The valence population of Mg in MgCl⁻ from density matrices under an energy cap

MgCl⁻ has a bond of 2.42 Å, with z pointing from Mg to Cl. Ĥ is the Coulomb Hamiltonian of 10 electrons (20 more are frozen) in 8 orbitals: 7σ² 8σ² 3π⁴ 9σ² of Hartree–Fock (RHF) in aug-cc-pVDZ, and the 3 virtual combinations closest to the ANO-RCC-MB space. Its rounded integrals define a finite-basis problem, not the continuum one. Energies are in mEh, with totals counted from E(RHF) = −659.212 Eh. The Fock levels are 7σ −843 (92% on Cl), 8σ −286 (91% on Cl), 3π −250 (97% on Cl), 9σ −52 (96% on Mg), 4π 243 (97% on Mg) and 10σ 350 (87% on Mg). Percentages are uncertified weights of orbitals on atoms and, below, of vectors in excitations i → a of the RHF determinant (only the largest are listed).

ψ is the lowest of 328 ¹A₁ states (in C₂v), and A is the valence population of Mg, the number of electrons in its atomic orbitals. Operators are projected on these states. Atomic orbitals are the valence ANO-RCC-MB functions, projected on the active orbitals and Löwdin-orthogonalized. Enclose ⟨A⟩ in ψ by semidefinite programs over the 352 elements of the one- and two-electron density matrices, given the electron number N, the spin S and an upper bound U on the energy. Bounds are rounded outwards. Widths are taken from the printed bounds; other table entries, intermediate steps and diagnostics use unrounded values.

The one-electron matrix of A has the rounded eigenvalues 0 (×4), 1 (×4). Filling the unrounded ones from either end with 5 pairs gives A₋ = 2 ≤ A ≤ A₊ = 8. Shell by shell, RHF gives 2×0.0811 (7σ) + 2×0.0914 (8σ) + 4×0.0258 (3π) + 2×0.9578 (9σ) ≈ 2.364. Every state has ⟨O†O⟩ ≥ 0 for O ~ aa (D), a†a† (Q) and a†a (G), and ⟨O†O + OO†⟩ ≥ 0 for aaa (T1) and a†aa (T2). For O ~ a†a that keep its spin and spatial symmetry, the eigenstate ψ also obeys 8 Brillouin equations ⟨[Ĥ, O]⟩ = 0 (B) and, being the lowest, stability, ⟨[O†, [Ĥ, O]]⟩ ≥ 0 (St). So ⟨A⟩ lies between the extremes of A over all density matrices that pass these tests and have ⟨Ĥ⟩ ≤ U; no gap is needed. With U = −22.81, from full CI, verified dual solutions give these intervals, whose widths are in units of 0.0219, the distance from RHF's 2.3637 to the uncertified true 2.3856:
conditions | largest block | seconds | energy ≥ | ⟨A⟩ | width
D and occupations ≤ 2 | 16 | 0.30 | −2537 | [A₋, 6.30] | 200
DQ | 16 | 0.39 | −42 | [2.26, 2.98] | 33
DQG | 24 | 1.1 | −24.2 | [2.33, 2.46] | 5.9
DQG + B | 24 | 1.4 | −24.2 | [2.373, 2.420] | 2.1
DQG + T1 + T2 | 160 | 30 | −22.841 | [2.377, 2.395] | 0.82
DQG + T1 + T2 + B | 160 | 32 | −22.841 | [2.3827, 2.3890] | 0.29

B removes 64% of the DQG width. It cannot raise the energy bound, since the relaxed set is closed under orbital rotations. T1 and T2 take the distance from that bound to U from 1.39 to 0.031, for which a square-root law predicts a width of 0.13×√(0.031/1.39) ≈ 0.019; it is 0.018. Keeping occupations between 0 and 2, DQG + B gives [2.355, 2.438] without D, [2.36, 2.52] without Q and [2.36, 2.90] without G.

On states of this N and S, with the squares O†O sorted by O's spin, the DQG certificates read, with rounded multipliers, A − 2.33 ⪰ 0.0207(U − Ĥ) + squares, whose mean in ψ includes 58% from singlet G, 22% from triplet G and 10% from singlet Q; and 2.46 − A ⪰ 0.0237(U − Ĥ) + squares, whose mean in ψ includes 61% from singlet G, 15% from singlet Q and 13% from triplet G. DQG's extreme one-electron density matrices (uncertified) differ most in:
element | of A | at the minimum | in ψ | at the maximum
3π–4π | 0.159 | −0.016 | 0.021 | 0.063
8σ–10σ | 0.207 | −0.019 | 0.016 | 0.055
7σ–10σ | 0.259 | −0.020 | 0.003 | 0.023
9σ–10σ | 0.061 | −0.052 | −0.039 | −0.026
The minimum has |⟨[Ĥ, O]⟩| = 48 for the rotation of 7σ into 10σ, and a violated doublet T2 condition, led by a†(9σ) a(9σ) a(4π). The maximum has |⟨[Ĥ, O]⟩| = 44 for the rotation of 7σ into 10σ, and a violated doublet T2 condition, led by a†(9σ) a(9σ) a(4π).

Looser caps give these intervals, beside the extremes over genuine states under the same cap:
cap U | all ¹A₁ states (uncertified) | DQG | DQG + B | DQG + B + St
none | – | [A₋, A₊] | [2.19, 8.00] | [2.29, 5.83]
0 (RHF) | [2.18, 2.66] | [2.17, 2.69] | [2.33, 2.55] | [2.34, 2.55]
−22.3 (CISD) | [2.350, 2.423] | [2.32, 2.47] | [2.370, 2.425] | [2.370, 2.425]
−22.81 (full CI) | [2.380, 2.391] | [2.33, 2.46] | [2.373, 2.420] | [2.373, 2.420]

Under the RHF and CISD caps, DQG + B gives a narrower interval than perfect knowledge of which density matrices belong to states would. With no cap, B and St leave 59% of DQG's interval, and B alone 97%. The RHF value, 2.36372, is first excluded by DQG + B, and DQG + T1 + T2 + B proves that correlation in this space raises ⟨A⟩ by 0.0189 to 0.0253. The net charge on Mg, 2 − ⟨A⟩, lies in [−0.3890, −0.3827].